Weighted clusters for the spin-1 bilinear-biquadratic model on the triangular kagome lattice, J = (1, 0.3), b = −1

Spins 1 sit on the infinite triangular kagome lattice (a kagome lattice with a small triangle set into each triangle). Its 2D cell has nine sites (A1 to A3, B1 to B6), and B5(0,−1) is B5 shifted by (0,−1) cells. Each cell's 18 bonds form two symmetry classes:
class 1, J₁ = 1: A1–B1, A1–B3, A1–B5(0,−1), A1–B6(0,−1), A2–B1, A2–B2, A2–B4, A2–B5, A3–B2, A3–B3, A3–B4(−1,0), A3–B6(−1,0) (making a connected net)
class 2, J₂ = 0.3: B1–B2, B1–B3, B2–B3, B4–B5, B4–B6, B5–B6 (making triangles)
H = Σ J [Sᵢ·Sⱼ + b (Sᵢ·Sⱼ)²] counts each bond once, with b = −1 and ħ = 1. Bound the ground-state energy per site, e.

Bounds are rounded outwards (lower ones down, upper ones up). Gaps and percentages come from the printed numbers.

Let c₁, c₂ be the means of ⟨S·S⟩ over each class and q₁, q₂ those of ⟨(S·S)²⟩ over each class. Then e = (4/3)c₁ + 0.2 c₂ − (4/3)q₁ − 0.2 q₂. One bond has S·S = −2, −1, 1 at total spin 0, 1, 2, with levels −6, −2, 0 in class 1; −1.8, −0.6, 0 in class 2. Term by term, e ≥ −(4/3) × 6 − (2/3) × 1.8 = −9.2000.

Any state bounds e from above. These repeat a unit along the given cell vectors, perhaps with commuting or disjoint gates on top, so that interval arithmetic can evaluate them on the infinite lattice.
optimized unit | repeated by | e ≤
nine unentangled spins | (1,0) (0,1) | −4 + 10⁻⁶
one 9-site cluster | (1,0) (0,1) | −4.5736
two 9-site clusters joined by four 3-site gates | (1,0) (1,−2) | −4.7290

For Anderson's cluster bound, spread one cell's total couplings, 12 for c₁, 1.8 for c₂, −12 for q₁ and −1.8 for q₂, over the matching terms in a cluster, to make an operator W. Averaged over its symmetry copies, ⟨W⟩ = 9e in the ground state, so e ≥ λ/9 for its lowest eigenvalue λ. The weights can be tuned, and other terms added with weights that cancel over equivalent places, since neither changes that average. These are six of 43 clusters tried with tuned weights, each the best trade-off of bound and simplicity in its size range, except III, picked as a weaker contrast:
I, A1 with three of its four neighbours: A1, B1, B3, B5(0,−1)
II, A1 with its four neighbours: A1, B1, B3, B5(0,−1), B6(0,−1)
III, a class-2 triangle with its three neighbours: B1, B2, B3, A1, A2, A3
IV, A1 with its four neighbours and two further sites: A1, B1, B3, B5(0,−1), B6(0,−1), B2, B4(0,−1)
V, B1 with its four neighbours and three further sites: B1, B2, B3, A3, A1, A2, B4(−1,0), B6(−1,0)
VI, B1 with its four neighbours and five further sites: B1, B2, B3, A3, A1, A2, B4, B6(0,−1), B5, B5(0,−1)

The table has certified lower bounds on e, with the number of free weights in brackets. The gap is from a row's best bound to the best trial state's energy, relative to 2.6846, that state's depth below the infinite-temperature energy −92/45.
cluster | sites | bonds by class | equal weights | tuned weights | added pair terms | added four-site terms | gap | seconds
I | 4 | 3+1 | −5.3230 | −5.1836 (4) | none free | none free | 17% | <0.1
II | 5 | 4+2 | −4.8574 | none free | none free | none free | 4.8% | <0.1
III | 6 | 6+3 | −5.6391 | none free | none free | none free | 34% | <0.1
IV | 7 | 4+6 | −5.3390 | −4.8174 (2) | none free | none free | 3.3% | 0.4
V | 8 | 8+4 | −5.1736 | −4.8167 (10) | −4.8087 (14) | −4.8072 (32) | 2.9% | 6
VI | 10 | 10+5 | −4.9511 | −4.7910 (12) | −4.7752 (26) | not run | 1.7% | 31
On VI, tuned weights close 72% of the gap from −4.9511 and added pair terms 7.1%. The 5 sites of II beat the 6 of III by 0.7817.

Number the sites of IV from 1 to 7. Each row's terms share its weight evenly.
for | terms | equal weight | mean in a ground state of that W | tuned weight
c₁ | 1–2, 1–3, 1–4, 1–5 | 12 | −1.183 | 12
c₂ | 2–3, 4–5 | 0.6 | 0.950 | 7.4
c₂ | 2–6, 3–6, 4–7, 5–7 | 1.2 | −1.327 | −5.6
q₁ | 1–2, 1–3, 1–4, 1–5 | −12 | 2.432 | −12
q₂ | 2–3, 4–5 | −0.6 | 1.050 | 5.1
q₂ | 2–6, 3–6, 4–7, 5–7 | −1.2 | 2.521 | −6.9
Equal weights let c₂ be −1.327 on 2–6 but 0.950 on the equivalent 2–3. Tuning gives these two terms the weights −1.4 and 3.7, and both means become 0.886 in a mixture of the tuned W's lowest states. For total Sᶻ = 1, 2, 3, 4, 5, W's lowest levels are −43.3749, −43.3749, −43.3749, −43.3553, −43.3553, and no other sector goes below the least of them. With these rounded weights, interval Cholesky factorization proves W ≥ −43.3750, so e ≥ −4.8195. The table's −4.8174 comes from a separate certificate, with the weights tuned to seven decimals.

The best lower bound is the table's entry for VI with added pair terms, whose certificate isn't printed. So −4.7752 ≤ e ≤ −4.7290, which is 0.7290 to 0.7752 below the unentangled state's −4. Diagonalizing 9 sites with periods (1,0) (0,1) gives an uncertified −4.7962, which the lower bound rules out for the infinite lattice.
uncertified mean | optimum of cluster VI | best trial state | difference × coefficient in e
c₁ | −1.1457 | −1.1361 | 0.0128
c₂ | 0.8526 | 0.8468 | −0.0012
q₁ | 2.4029 | 2.3784 | 0.0327
q₂ | 1.0708 | 1.0623 | 0.0017
The last column adds up to 0.0460, which differs from cluster VI's gap of 0.0462 owing to rounding.

Retuning cluster V, without added terms, at other values of b gives these bounds, beside its uncertified means:
b | e ≥ | c₁ | c₂ | q₁ | q₂
−1.75 | −7.4527 | −0.73 | −0.15 | 2.45 | 2.06
−1.5 | −6.5518 | −1.10 | 0.78 | 2.45 | 1.16
−1.25 | −5.6811 | −1.13 | 0.84 | 2.44 | 1.10
−0.75 | −3.9592 | −1.18 | 0.90 | 2.40 | 1.04
−0.5 | −3.1107 | −1.21 | 0.92 | 2.38 | 1.02
0 | −1.4567 | −1.23 | 0.94 | 2.26 | 1.00
Used as a trial state at another b, the original ground state has energy e + ((4/3)q₁ + 0.2 q₂)(b + 1), which can't be below that row's bound. Since e ≤ −4.7290, b = 0 gives (4/3)q₁ + 0.2 q₂ ≥ (−1.4567 + 4.7290)/1 ≥ 3.272 and b = −1.75 gives (4/3)q₁ + 0.2 q₂ ≤ (−7.4527 + 4.7290)/(−0.75) ≤ 3.632.